Cutting planes from counting electrons and coupling spins: 6 electrons in 7 orbitals of the anion [C-]1=NC1

The anion C₂H₂N⁻ (SMILES [C-]1=NC1, with its heavy atoms numbered from the left). Bond lengths in Å: C1–N 1.31; N–C3 1.45. We keep 6 electrons in 7 localized RHF/cc-pVDZ orbitals, and freeze the other 16. Filled in the mean field: 1 = σ(N–C3), 2 = sp(C1), 3 = π(C1–N). Empty: 4 = π*(C1–N), 5 = σ*(N–C3), 6 = outer sp(C1), 7 = outer π(C1–N). Outer orbitals lie beyond the valence shells.

H = Σ h_pq E_pq + ½ Σ (pq|rs)(E_pq E_rs − δ_qr E_ps), where E_pq = a_p†a_q + b_p†b_q, and a and b annihilate up and down electrons. Our bounds are for this finite model, defined by these rounded integrals, with h_pq = h_qp, (pq|rs) = (qp|rs) = (rs|pq) and all others zero. Repulsion integrals under 12 were replaced by their mean field. All energies are in millihartree.
h11 = −2765, h22 = −2091, h33 = −2289, h44 = −2006, h55 = −1761, h66 = −1069, h77 = −1037, h12 = 101, h15 = −191, h16 = 15, h25 = 5, h26 = 347, h34 = 39, h37 = 365, h47 = −61, h56 = −9
(11|11) = 701, (11|22) = 287, (11|33) = 475, (11|44) = 414, (11|55) = 644, (11|66) = 259, (11|77) = 450, (22|22) = 618, (22|33) = 349, (22|44) = 477, (22|55) = 278, (22|66) = 538, (22|77) = 302, (33|33) = 511, (33|44) = 472, (33|55) = 464, (33|66) = 312, (33|77) = 472, (44|44) = 535, (44|55) = 405, (44|66) = 419, (44|77) = 422, (55|55) = 646, (55|66) = 252, (55|77) = 449, (66|66) = 500, (66|77) = 274, (77|77) = 475
(13|13) = 30, (14|14) = 13, (15|15) = 161, (17|17) = 14, (23|23) = 19, (24|24) = 66, (26|26) = 119, (34|34) = 128, (35|35) = 16, (37|37) = 76, (46|46) = 22, (47|47) = 66, (57|57) = 21
(11|12) = −33, (11|15) = 30, (11|16) = −15, (11|25) = −12, (11|26) = −38, (11|34) = −89, (11|37) = −97, (11|47) = 74, (11|56) = 14, (22|25) = 18, (22|26) = −150, (22|34) = 110, (22|37) = −48, (22|47) = −58, (33|12) = −18, (33|15) = 88, (33|26) = −60, (33|34) = −63, (33|37) = −88, (33|47) = 57, (44|15) = 60, (44|26) = −117, (44|34) = 31, (44|37) = −89, (55|12) = −28, (55|15) = 26, (55|16) = −14, (55|26) = −34, (55|34) = −96, (55|37) = −101, (55|47) = 82, (55|56) = 15, (66|25) = 15, (66|26) = −120, (66|34) = 93, (66|37) = −39, (66|47) = −49, (77|12) = −17, (77|15) = 100, (77|26) = −46, (77|34) = −90, (77|37) = −82, (77|47) = 68
(12|34) = 12, (13|14) = −15, (13|17) = −13, (13|35) = 15, (13|45) = −12, (13|57) = −19, (14|57) = 12, (15|34) = −60, (15|37) = −50, (15|47) = 46, (17|35) = −12, (17|57) = 15, (23|24) = 34, (24|27) = −18, (24|46) = −23, (24|67) = 21, (26|34) = −44, (26|37) = 23, (26|47) = 33, (34|37) = 34, (34|47) = −75, (35|45) = −12, (35|57) = −15, (37|47) = −43, (45|57) = 12

How far can a lower bound on the energy E of the lowest singlet be raised by linear inequalities that can be derived by hand, with no new matrix conditions? The variational 2-RDM (two-electron reduced density matrix) lower bound, or bootstrap, is a semidefinite program. Its unknowns are the one- and two-body moments (expectation values), and it minimizes ⟨H⟩ under conditions that the true state meets. The moments that it finds, the minimizer, need not be those of any state. They can be taken real, and averaged over spin rotations and the changes of orbitals' signs that leave H unchanged. We start with the sum rules ⟨N⟩ = 6, ⟨E_pq N⟩ = 6⟨E_pq⟩ and ⟨S²⟩ = 0, and with ⟨O†O⟩ ≥ 0 for every O that removes two electrons (the P condition), adds two (Q) or moves one (G). At each step we try several further conditions, and keep the cheapest that gains at least half as much as the best.

For orbital 1, say, α1 = a1†a1, β1 = b1†b1, α1′ = 1 − α1, n1 = E11, m1 = 2 − n1, S1 is its spin, and z1, s1 and d1 project on zero, single and double occupation. A configuration lists the number of electrons in each orbital. The upper bound comes from a truncated configuration-interaction (CI) trial state, here multireference CISD (up to two electrons moved from 2220000 or 2202000), at −8177.982. Its main configurations, with their weights rounded down, are 2220000 95.2%, 2202000 2.0%, 0220200 0.58%, 2022000 0.49%, 2020020 0.39%, 1211100 0.34%. We build several such states with the help of full CI, which is affordable here, and pick one with a small error. Full CI also guides the search, by showing how much is left to gain. Numbers are computed in floating point unless they are called proved. Proved bounds are rounded outwards. Unproved energies and gains can be off by 1 in their last digit, as we round them so that they add up. Working uses the printed numbers, an expectation value given without working uses the unrounded moments, and a 0 may be a small number rounded.

Step 1. P, Q and G give −8182.599, which leaves a gap of 4.617. We show a few of the moments, rounded, in units of 10⁻⁴. We mostly pick ones that differ a lot from the trial state's, or that a test below depends on.
moment | meaning | trial state | minimizer
d5 | σ*(N–C3) doubly occupied | 62 | 73
z2 | sp(C1) empty | 95 | 122
m2m3 | holes in sp(C1) times holes in π(C1–N) | 41 | 218
n4n5 | electrons in π*(C1–N) times electrons in σ*(N–C3) | 43 | 231
S2·S6 | spin correlation of sp(C1) and outer sp(C1) | −26 | −22
S3·S5 | spin correlation of π(C1–N) and σ*(N–C3) | 5 | 22
E43² | a pair from π(C1–N) to π*(C1–N) | −2854 | −2993
Against the trial state, the minimizer changes the terms of H that move no electrons by +6.67. Among the others, it saves most on moving a pair from π(C1–N) to π*(C1–N) (−1.78), then a pair from σ(N–C3) to σ*(N–C3) (−1.54), then a pair from sp(C1) to π*(C1–N) (−1.43).
With K = n4 + n5 + n6 + n7 electrons excited, ⟨K(K − 1)⟩/⟨K⟩ would be 1 for double excitations alone. It is 1.02 in the trial state and 1.61 in the minimizer, whose excitations come in larger bunches.

To find the numbered tests, we scan thousands of simple inequalities at the minimizer, and pick a few that it breaks, favouring short ones with a large estimated gain. For contrast, we sometimes add one that it meets.

(1) W = S1·S5 − S3·S5 vanishes unless σ*(N–C3) has an unpaired electron. If only orbital 1 has one too, W ≥ −¾, and if only 3 has, W ≥ −¼. If both have, W is 0 in the quartet and ±½√3 in the doublets. So, rounding down, W ≥ −⅞ s5.
⟨⅞ s5 + S1·S5 − S3·S5⟩ = ⅞(48) + (−36) − 22 = −16, which is impossible. The trial state gives 2.6.

(2) The spin of outer sp(C1) can couple to sp(C1) only while that holds one electron, and S2·S6 is −¾ in a singlet and ¼ in a triplet. So S2·S6 ≥ −¾ s2.
⟨¾ s2 + S2·S6⟩ = ¾(24) + (−22) = −4, which is impossible. The trial state gives 0.3.

(3) X = α1′ + α4 − α5 takes integer values, so X(X − 1) ≥ 0.
⟨½X(X − 1)⟩ = ⟨α5 + α1′α4 − α1′α5 − α4α5⟩ = 97 + 24 − 94 − 53 = −26, which is impossible. The trial state gives 2.1.

A triangle inequality says that the probabilities of an occupation pattern on three spin orbitals and of its opposite have a nonnegative sum.
A condition's cost is its number of Lagrange multipliers: one for an equation or inequality, and r(r + 1)/2 for each spin block with r rows, which makes 3724 for P, Q and G. Its gain is the rise in the bound when we add it and solve again.
condition | cost | gain
(1) alone | 1 | 0.054
(2) alone | 1 | 0.027
(3) alone | 1 | 0.530
(1), (2) and (3) | 3 | 0.580
(2) for every choice of orbitals | 42 | 0.027
(3) for every choice of orbitals | 105 | 0.559
(1) for every choice of orbitals | 210 | 0.086
all triangle inequalities | 728 | 0.748
We keep (3) alone, and the gap falls to 4.087.

Step 2.
moment | meaning | trial state | minimizer
z2 | sp(C1) empty | 95 | 119
m1m2 | holes in σ(N–C3) times holes in sp(C1) | 0 | 107
m1n5 | holes in σ(N–C3) times electrons in σ*(N–C3) | 288 | 328
m2m3 | holes in sp(C1) times holes in π(C1–N) | 41 | 154
E51² | a pair from σ(N–C3) to σ*(N–C3) | −1535 | −1626
⟨K(K − 1)⟩/⟨K⟩ is 1.54, against 1.02 in the trial state.

(4) W = 2 S2·S6 − S2·S4 vanishes unless sp(C1) has an unpaired electron. If only orbital 6 has one too, W ≥ −3/2, and if only 4 has, W ≥ −¼. If both have, W is ¼ in the quartet and −¼ ± ½√7 in the doublets. So, rounding down, W ≥ −(13/8) s2.
⟨(13/8) s2 + 2 S2·S6 − S2·S4⟩ = (13/8)(24) + 2(−22) − 10 = −15, which is impossible. The trial state gives 3.5. Mixing in 15/18.5 ≈ 81% of the trial state would repair it, so alone it can close at most that much of the gap.

(5) X = α5 + α7 − α1′ takes integer values, so X(X − 1) ≥ 0.
⟨½X(X − 1)⟩ = ⟨α1′ − α1′α5 − α1′α7 + α5α7⟩ = 95 − 94 − 8 + 2 = −5, which is impossible. The trial state gives 0.5.

(6) The spin of sp(C1) can't pair fully with π(C1–N) and outer sp(C1) at once. They have spin j ≤ 1, and its product with a spin ½ is at least −(j + 1)/2. So S2·(S3 + S6) ≥ −s2.
⟨s2 + S2·S3 + S2·S6⟩ = 24 + (−7) + (−22) = −5, which is impossible. The trial state gives 7.3. So alone it can close at most 5/12.3 ≈ 41% of the gap.

condition | cost | gain
(4) alone | 1 | 0.039
(5) alone | 1 | 0.079
(6) alone | 1 | 0.005
(4), (5) and (6) | 3 | 0.116
(5) for every choice of orbitals | 35 | 0.152
(6) for every choice of orbitals | 105 | 0.012
(4) for every choice of orbitals | 210 | 0.059
(1) for every choice of orbitals | 210 | 0.077
all triangle inequalities | 728 | 0.218
We keep (4), (5) and (6), and the gap falls to 3.971.

Step 3.
moment | meaning | trial state | minimizer
m1m2 | holes in σ(N–C3) times holes in sp(C1) | 0 | 114
m2m3 | holes in sp(C1) times holes in π(C1–N) | 41 | 163
m2n4 | holes in sp(C1) times electrons in π*(C1–N) | 244 | 383
S3·S5 | spin correlation of π(C1–N) and σ*(N–C3) | 5 | 25
E51² | a pair from σ(N–C3) to σ*(N–C3) | −1535 | −1625
⟨K(K − 1)⟩/⟨K⟩ is 1.56, against 1.02 in the trial state.

(7) X = β4 + α6 − α2′ takes integer values, so X(X − 1) ≥ 0.
⟨½X(X − 1)⟩ = ⟨α2′ − α2′β4 − α2′α6 + β4α6⟩ = 133 − 97 − 73 + 26 = −11, which is impossible. The trial state gives 2.5. So alone it can close at most 11/13.5 ≈ 81% of the gap.

(8) Let T = S3 + S4 + S7, the spin of π(C1–N), π*(C1–N) and outer π(C1–N), and X = s3 − s4 − s7. If just 3 is singly occupied, X = 1 and a spin is left over, so T² ≥ ¾. Otherwise X ≤ 0. So T² ≥ ¾X.
⟨T² − ¾X⟩ = ⟨(3/2) s4 + (3/2) s7 + 2 S3·S4 + 2 S3·S7 + 2 S4·S7⟩ = (3/2)(68) + (3/2)(27) + 2(−48) + 2(−13) + 2(−5) = 10.5, so it holds. The trial state gives 22.9.

(9) The spin of π(C1–N) can couple to σ*(N–C3) only while that holds one electron. So S3·S5 ≤ ¼ s5.
⟨¼ s5 − S3·S5⟩ = ¼(50) − 25 = −12.5, which is impossible. The trial state gives 6.5. So alone it can close at most 12.5/19 ≈ 66% of the gap.

condition | cost | gain
(7) alone | 1 | 0.078
(9) alone | 1 | 0.033
(7) and (9) | 2 | 0.089
(9) for every choice of orbitals | 42 | 0.033
(7) for every choice of orbitals | 105 | 0.110
(8) for every choice of orbitals | 105 | 0.000
(1) for every choice of orbitals | 210 | 0.059
all triangle inequalities | 728 | 0.114
We keep (7) alone, and the gap falls to 3.893.

In one more step we solve with 4 conditions, but the one that we would keep narrows the gap by under 1%. We stop without it.

Erdahl's T1 condition is ⟨O†O + OO†⟩ ≥ 0 for any sum O of products of three annihilators. The three-body terms cancel. T2 is like T1, but for products of a creator followed by two annihilators. T2′ extends T2 by letting each of its two squares add its own single annihilators, on any of the same orbitals, to O.
These three additions cost 5, and close 16% of the gap. Leaving out each addition in turn would lose 0.301, 0.096 and 0.078. For comparison, P, Q and G would leave 1.894 with all of T1 at a cost of 6958, or 0.799 with all of T2′ at a cost of 74781. On top of all of T2′, our inequalities would add next to nothing.

For the conditions that we kept, the Lagrange multipliers write H as a constant plus terms with nonnegative expectation values (a sum-of-squares certificate, too long to print). Rounding them and the trial state, checking in exact arithmetic and rounding the result outwards proves −8181.876 ≤ E ≤ −8177.982.
Evaluating the certificate in the trial state shows where the remaining gap is, rounded so as to add up: 0.609 in P, 0.524 in Q, 2.643 in G, 0.061 in (3), 0.023 in (4), (5) and (6) and 0.033 in (7). Full CI gives −8178.673, so 0.691 of the gap is the trial state's own error.